A sum of squares for a multi-spin Ising model in a transverse field on an infinite comb

Each site has a spin ½ with Pauli matrices X, Y, Z, and a string is a product of these. H is the sum of h over all shifts of the site numbers by multiples of 2. Enclose the ground-state energy per cell, e₀, for
  (a) h = 2Z₁Z₂Z₃ + 2Z₁Z₃Z₄ + 2Z₁Z₃Z₅ − 3X₁ − 3X₂
  (b) h = Z₁Z₂Z₃ + 3Z₁Z₃Z₄ + 3Z₁Z₃Z₅ − X₁ − 2X₂

Bounds are rounded outwards (lower ones down, upper ones up). Unless stated otherwise, percentages come from the rounded numbers as printed.

(a) Giving each term its own lowest eigenvalue, e₀ ≥ −12. The aim is to write the energy as a constant plus squares A†A, whose means cannot be negative. H is unchanged by shifts. Average the ground state over them, and write ≃ between operators that then have equal means. In A†A, two strings with real coefficients leave a cross term only if they commute, and a relative factor i reverses that. Take
  A₁ = 9 + 4Z₁Z₃Z₄ + 4Z₃Z₄Z₅ − 6X₄ − 2iY₃Z₄Z₅
    A₁†A₁ = 153 + 72Z₁Z₃Z₄ + 72Z₃Z₄Z₅ − 108X₄ + 32Z₁Z₅ − 16Z₁X₃Z₅ − 16X₃ + 24Y₃Y₄Z₅ ≃ 153 + 72Z₁Z₃Z₄ + 72Z₁Z₂Z₃ − 108X₂ + 32Z₁Z₅ − 16Z₁X₃Z₅ − 16X₁ + 24Y₁Y₂Z₃
  A₂ = 8 − 10X₃ + 4iZ₁Y₃Z₅ + 3iZ₃Y₄Z₅ + 5iY₃Z₅Z₇ − 2Z₁Z₅
    A₂†A₂ = 218 − 160X₃ − 32Z₁Z₅ + 80Z₁Z₃Z₅ − 60Y₃Y₄Z₅ + 100Z₃Z₅Z₇ + 40Z₁X₃Z₅ + 40Z₁Z₇ ≃ 218 − 160X₁ − 32Z₁Z₅ + 180Z₁Z₃Z₅ − 60Y₁Y₂Z₃ + 40Z₁X₃Z₅ + 40Z₁Z₇
  A₃ = 10 − 7X₁ − 4Z₁Z₅ − 4Z₁Z₇
    A₃² = 181 − 140X₁ − 80Z₁Z₅ − 80Z₁Z₇ + 32Z₅Z₇ ≃ 181 − 140X₁ − 80Z₁Z₅ − 80Z₁Z₇ + 32Z₁Z₃
Let W = 5A₁†A₁ + 2A₂†A₂ + A₃², and compare it with the energy term by term:
operator | coefficient in W | in 180h
Z₁Z₂Z₃ | 5·72 = 360 | 360
Z₁Z₃Z₄ | 5·72 = 360 | 360
Z₁Z₃Z₅ | 2·180 = 360 | 360
X₁ | 5·(−16) + 2·(−160) − 140 = −540 | −540
X₂ | 5·(−108) = −540 | −540
Z₁Z₅ | 5·32 + 2·(−32) − 80 = 16 | 0
Z₁X₃Z₅ | 5·(−16) + 2·40 = 0 | 0
Y₁Y₂Z₃ | 5·24 + 2·(−60) = 0 | 0
Z₁Z₇ | 2·40 − 80 = 0 | 0
Z₁Z₃ | 32 | 0
1 | 5·153 + 2·218 + 181 = 1382 | 0
So 180h ≃ W − 1382 − 16Z₁Z₅ − 32Z₁Z₃. As ⟨W⟩ ≥ 0 and no string's mean exceeds 1 in size, e₀ ≥ (−1382 − 16 − 32)/180 = −143/18 ≥ −7.9445.

For an upper bound, take the state (unnormalized, with Z = 1 on ↑), repeated every two sites:
  |↑↑⟩ + |↑↓⟩ + 2|↓↑⟩ + 7|↓↓⟩ on sites 1 and 2, with ⟨X₁⟩ = 18/55, ⟨Z₁⟩ = −51/55, ⟨X₂⟩ = 6/11, ⟨Z₁Z₂⟩ = 9/11
A term's mean is the product of its parts' means in the blocks. This gives ⟨h⟩ = 2·(9/11)·(−51/55) + 2·(−51/55)·(9/11) + 2·(−51/55)·(−51/55)·(−51/55) − 3·(18/55) − 3·(6/11) ≤ −7.2474.

Hence −7.9445 ≤ e₀ ≤ −7.2474, a gap of 9.6% of the trial energy's depth below the spectrum's mean (at 0). A ring of 12 sites gives −7.412 (uncertified). Of the unrounded lower bound's slack in that ring, in shares rounded to add up, the squares in turn hold 13%, 56%, 26%, and the leftover terms 5%.

(b) Term by term, e₀ ≥ −10. Average as before. Take
  A₁ = 9 + 6Z₁Z₃Z₄ + 2Z₃Z₄Z₅ − 4X₄
    A₁² = 137 + 108Z₁Z₃Z₄ + 36Z₃Z₄Z₅ − 72X₄ + 24Z₁Z₅ ≃ 137 + 108Z₁Z₃Z₄ + 36Z₁Z₂Z₃ − 72X₂ + 24Z₁Z₅
  A₂ = 12 + 9Z₁Z₃Z₅ − 3X₅ − 2Z₁Z₅
    A₂² = 238 + 216Z₁Z₃Z₅ − 72X₅ − 48Z₁Z₅ − 36Z₃ ≃ 238 + 216Z₁Z₃Z₅ − 72X₁ − 48Z₁Z₅ − 36Z₁
Let W = 2A₁² + A₂²:
operator | in W | in 72h
Z₁Z₂Z₃ | 2·36 = 72 | 72
Z₁Z₃Z₄ | 2·108 = 216 | 216
Z₁Z₃Z₅ | 216 | 216
X₁ | −72 | −72
X₂ | 2·(−72) = −144 | −144
Z₁Z₅ | 2·24 − 48 = 0 | 0
Z₁ | −36 | 0
1 | 2·137 + 238 = 512 | 0
So 72h ≃ W − 512 + 36Z₁. Thus e₀ ≥ (−512 − 36)/72 = −137/18 ≥ −7.6112.

For an upper bound, take the state, repeated every two sites:
  |↓↑⟩ + 4|↓↓⟩ on sites 1 and 4, with ⟨X₁⟩ = 0, ⟨Z₁⟩ = −1, ⟨X₄⟩ = 8/17, ⟨Z₄⟩ = −15/17, ⟨Z₁Z₄⟩ = 15/17
This gives ⟨h⟩ = (−1)·(−15/17)·(−1) + 3·(15/17)·(−1) + 3·(−1)·(−1)·(−1) − 2·(8/17) = −127/17 ≤ −7.4705.

Hence −7.6112 ≤ e₀ ≤ −7.4705, a gap of 1.9% of the trial energy's depth below the spectrum's mean (at 0). A ring of 12 sites gives −7.504. The squares hold 10%, 89%, and the leftover terms 1%.